Local energies for Rydberg atoms with blockade on a triangle with a tail

The bonds ⟨ij⟩ are 1–2, 1–3, 2–3, 3–4. Each atom is 0 or 1 (excited, at energy δ), and bonded atoms are never both excited. Each allowed flip has amplitude −g. Enclose the lowest eigenvalue E₀ for
  (a) g = 3; δ = 4
  (b) g = 2; δ = −1
  (c) g = 3; δ = 1

Bounds are rounded outwards (lower ones down, upper ones up). Percentages come from the rounded numbers as printed.

(a) No off-diagonal element is positive, so by Perron–Frobenius some ground state is nonnegative and has every symmetry. Up to the site permutation (1 2), the amplitudes (with their weights) are ψ₁ on 0000 (1), ψ₂ on 1000 (2), ψ₃ on 0010 (1), ψ₄ on 0001 (1), ψ₅ on 1001 (2). The weight w counts the configurations that share an amplitude. H is symmetric for the squared norm Σ wψ², and ⟨H⟩ = Σ wψ(Hψ)/Σ wψ². On the amplitudes, H acts as
  (Hψ)₁ = −6ψ₂ − 3ψ₃ − 3ψ₄
  (Hψ)₂ = −3ψ₁ + 4ψ₂ − 3ψ₅
  (Hψ)₃ = −3ψ₁ + 4ψ₃
  (Hψ)₄ = −3ψ₁ + 4ψ₄ − 6ψ₅
  (Hψ)₅ = −3ψ₂ − 3ψ₄ + 8ψ₅
The row sums are −12, −2, 1, −5, 2, so E₀ ≥ −12 (Gershgorin).

For any positive ψ, the lowest level is a weighted average of the entry-by-entry ratios Hψ/ψ, as the overlap of ψ with that nonnegative ground state shows. So the least ratio is a lower bound (Barta), while ⟨H⟩ is an upper bound. ψ = (4, 2, 2, 2, 1) gives Hψ = (−24, −7, −4, −10, −4), with ratios −6, −3.5, −2, −5, −4. The least gives E₀ ≥ −6, and ⟨H⟩ = (−96 − 28 − 8 − 20 − 8)/(16 + 8 + 4 + 4 + 2) = −80/17 ≤ −4.7058.

ψ = (12, 5, 4, 6, 3) gives Hψ = (−60, −25, −20, −30, −9), with ratios −5, −5, −5, −5, −3. The least gives E₀ ≥ −5, and ⟨H⟩ = (−720 − 250 − 80 − 180 − 54)/(144 + 50 + 16 + 36 + 18) = −107/22 ≤ −4.8636.

ψ = (71, 29, 24, 34, 15) gives Hψ = (−348, −142, −117, −167, −69), with ratios of about −4.90, −4.90, −4.875, −4.91, −4.6. The least gives E₀ ≥ −167/34 ≥ −4.9118, and ⟨H⟩ = (−24708 − 8236 − 2808 − 5678 − 2070)/(5041 + 1682 + 576 + 1156 + 450) = −8700/1781 ≤ −4.8848.

Hence −4.9118 ≤ E₀ ≤ −4.8848, a gap of 0.55% of the trial energy's depth below the best unsymmetrized configuration (at 0). Numerically (uncertified) E₀ ≈ −4.8853, so the lower bound has 98% of the slack.

(b) Now
  (Hψ)₁ = −4ψ₂ − 2ψ₃ − 2ψ₄
  (Hψ)₂ = −2ψ₁ − ψ₂ − 2ψ₅
  (Hψ)₃ = −2ψ₁ − ψ₃
  (Hψ)₄ = −2ψ₁ − ψ₄ − 4ψ₅
  (Hψ)₅ = −2ψ₂ − 2ψ₄ − 2ψ₅
The row sums are −8, −5, −3, −7, −6, so E₀ ≥ −8.

ψ = (5, 4, 2, 6, 5) gives Hψ = (−32, −24, −12, −36, −30), with ratios −6.4, −6, −6, −6, −6. The least gives E₀ ≥ −32/5 = −6.4, and ⟨H⟩ = (−160 − 192 − 24 − 216 − 300)/(25 + 32 + 4 + 36 + 50) = −892/147 ≤ −6.0680.

ψ = (15, 11, 6, 16, 13) gives Hψ = (−88, −67, −36, −98, −80), with ratios of about −5.87, −6.09, −6, −6.125, −6.15. The least gives E₀ ≥ −80/13 ≥ −6.1539, and ⟨H⟩ = (−1320 − 1474 − 216 − 1568 − 2080)/(225 + 242 + 36 + 256 + 338) = −6658/1097 ≤ −6.0692.

ψ = (66, 50, 26, 74, 61) gives Hψ = (−400, −304, −158, −450, −370), with ratios of about −6.06, −6.08, −6.08, −6.08, −6.07. The least gives E₀ ≥ −225/37 ≥ −6.0811, and ⟨H⟩ = (−26400 − 30400 − 4108 − 33300 − 45140)/(4356 + 5000 + 676 + 5476 + 7442) ≤ −6.0718.

Hence −6.0811 ≤ E₀ ≤ −6.0718, a gap of 0.23% of the trial energy's depth below the best unsymmetrized configuration (at −2). Numerically E₀ ≈ −6.07182, so the lower bound has over 99% of the slack.

(c) Now
  (Hψ)₁ = −6ψ₂ − 3ψ₃ − 3ψ₄
  (Hψ)₂ = −3ψ₁ + ψ₂ − 3ψ₅
  (Hψ)₃ = −3ψ₁ + ψ₃
  (Hψ)₄ = −3ψ₁ + ψ₄ − 6ψ₅
  (Hψ)₅ = −3ψ₂ − 3ψ₄ + 2ψ₅
The row sums are −12, −5, −2, −8, −4, so E₀ ≥ −12.

ψ = (5, 3, 2, 4, 3) gives Hψ = (−36, −21, −13, −29, −15), with ratios −7.2, −7, −6.5, −7.25, −5. The least gives E₀ ≥ −29/4 = −7.25, and ⟨H⟩ = (−180 − 126 − 26 − 116 − 90)/(25 + 18 + 4 + 16 + 18) = −538/81 ≤ −6.6419.

ψ = (18, 10, 7, 13, 8) gives Hψ = (−120, −68, −47, −89, −53), with ratios of about −6.67, −6.8, −6.71, −6.85, −6.625. The least gives E₀ ≥ −89/13 ≥ −6.8462, and ⟨H⟩ = (−2160 − 1360 − 329 − 1157 − 848)/(324 + 200 + 49 + 169 + 128) = −2927/435 ≤ −6.7287.

ψ = (80, 45, 31, 59, 36) gives Hψ = (−540, −303, −209, −397, −240), with ratios of about −6.75, −6.73, −6.74, −6.73, −6.67. The least gives E₀ ≥ −27/4 = −6.75, and ⟨H⟩ = (−43200 − 27270 − 6479 − 23423 − 17280)/(6400 + 4050 + 961 + 3481 + 2592) ≤ −6.7291.

Hence −6.75 ≤ E₀ ≤ −6.7291, a gap of 0.31% of the trial energy's depth below the best unsymmetrized configuration (at 0). Numerically E₀ ≈ −6.7292, so the lower bound has over 99% of the slack.